Band bottom of a rhombohedral array of quantum dots with space group R3̄m

A particle in the infinite continuum has H = −∇²/(4π²) + V. The cell is spanned by two unit vectors 120° apart and a perpendicular one of length 2, with extra translations (2/3, 1/3, 1/3) and (1/3, 2/3, 2/3). With centres in fractional coordinates, V = −6 in balls of radius 0.25 centred at (0, 0, 13/60) and (0, 0, 47/60); and V = 0 elsewhere. Bound its least energy E₀.

Bounds are rounded outwards (lower ones down, upper ones up), and each term in a sum's upper bound is rounded up. Percentage widths come from the printed numbers.

The balls fill f = 6×(4π/3)×0.25³/(2×√3/2) ≈ 0.2267249 of the cell. So ⟨V⟩ ≈ −1.3603, its variance is σ² ≈ 6.312, and −6 ≤ E₀ ≤ −1.36. Wave vectors are listed in the reciprocal basis, so exp(2πi G·r) is periodic for integers G = (h, j, l) with j + l − h divisible by 3, and |G|² = (4/3)[h² + hj + j² + 0.1875l²]. The ground state is periodic, and every wave but the constant has kinetic energy t = |G|² ≥ 19/12. Temple's bound fails, since 19/12 − 6 doesn't exceed ⟨V⟩. Capping all those t at 19/12 lowers H to 19/12 + V minus 19/12 times the projector on the constant. So E is a lower bound if 19/12 + V − E is positive, with harmonic mean at least 19/12. At E = −4.86 that mean is 1/(0.2267249/(19/12 − 1.14) + 0.7732751/(19/12 + 4.86)) ≈ 1.584.

The Fourier coefficients are V(G) = V f F S, where F = 3(sin x − x cos x)/x³ at x = 2π|G| × radius, and S is the mean of exp(−2πi G·r) over the centres. Let w sum |V(G)|² over a set of equivalent G, so that by Parseval the w total σ². Off the constant, H ≥ t − 6, so by the Schur complement any E below −53/12 with Σ w/(t − 6 − E) ≤ ⟨V⟩ − E is a lower bound. Try E = −4.91, with F and w calculated from unrounded values:

G | count | t | x | F | S | w | w/(t − 1.09) ≤
(1, 0, 1) | 6 | 19/12 | 1.98 | 0.660 | 0.208 | 0.209 | 0.424
(0, 0, 3) | 2 | 2.25 | 2.36 | 0.544 | −0.588 | 0.3788 | 0.327
(0, 1, 2) | 6 | 7/3 | 2.40 | 0.531 | −0.914 | 2.61101 | 2.101
(1, 1, 0) | 6 | 4 | 3.14 | 0.304 | 1 | 1.026 | 0.353
(1, 0, 4) | 6 | 16/3 | 3.63 | 0.172 | 0.669 | 0.147 | 0.035
(0, 2, 1) | 6 | 67/12 | 3.71 | 0.152 | 0.208 | 0.0110 | 0.003
(1, 1, 3) | 12 | 6.25 | 3.93 | 0.103 | −0.588 | 0.0807 | 0.016
(2, 0, 2) | 6 | 19/3 | 3.95 | 0.097 | −0.914 | 0.0871 | 0.017

The remaining 1.76, or 28% of σ², has t ≥ 91/12 and adds at most 0.272. The total, 3.548, is under ⟨V⟩ − E ≥ 3.549, so E₀ ≥ −4.91, which is worse than −4.86.

In real space, cut out a ball of radius 0.305 around each dot, with a free (Neumann) wall, which can only lower the energy. These don't overlap, and H ≥ 0 between them. At E = −4.17 the radial solution sin(qr)/r has q ≈ 8.500, no node, and u′/u ≈ −9.26 at r = 0.25. The outer solution, with decay rate 12.83 and no slope at the wall, has the lower value −9.35 there. Joined, they make a positive u with Hu ≥ Eu, so E₀ ≥ −4.17, which is better than −4.86.

Now keep all waves below t = Λ, and write [g] for a function's matrix in them. Schur's bound subtracts ([V²] − [V]²)/(Λ − 6 − E) from [V]. Capping the kinetic energy at Λ replaces [V] by [1/(Λ + V − E)]⁻¹ − Λ + E, since a positive g is at least [1/g]⁻¹. Either way, E is a lower bound if t plus that matrix has no eigenvalue below E.

waves | Λ | Ritz (upper) | Schur | capped | width/(⟨V⟩ − E₀) | time
1 | 19/12 | −1.36 | −5.83 | −4.86 | 152% | 5 ms
15 | 4 | −2.83 | −5.18 | −4.04 | 53% | 7 ms
51 | 91/12 | −3.58 | −3.96 | −3.81 | 10% | 10 ms
155 | 16 | −3.632 | −3.736 | −3.712 | 3.5% | 46 ms
391 | 30.25 | −3.653 | −3.687 | −3.683 | 1.3% | 0.3 s
999 | 667/12 | −3.659 | −3.673 | −3.672 | 0.57% | 3.2 s

So −3.672 ≤ E₀ ≤ −3.659. The table's percentages take ⟨V⟩ − E₀ as 2.2987. From 155 waves on, the width falls about as Λ^−1.5. The Ritz state has kinetic energy 1.5, and 87% of its weight in the balls, which fill 23%.

Second-order perturbation theory has Σw/t ≈ 0.132 + 0.168 + 1.119 + 0.257 + 0.028 + 0.002 + 0.013 + 0.014, plus at most 0.233. Its energy, in [−3.33, −3.09], is provably too high.

At other strengths:

V scaled by | ⟨V⟩ | capped, one wave | E₀ from 391 waves
−1 | 1.36 | 0.29 | [0.546, 0.559]
0.25 | −0.34 | −0.70 | [−0.482, −0.479]
1 | −1.36 | −4.86 | [−3.683, −3.653]
4 | −5.44 | −22.80 | [−20.98, −20.84]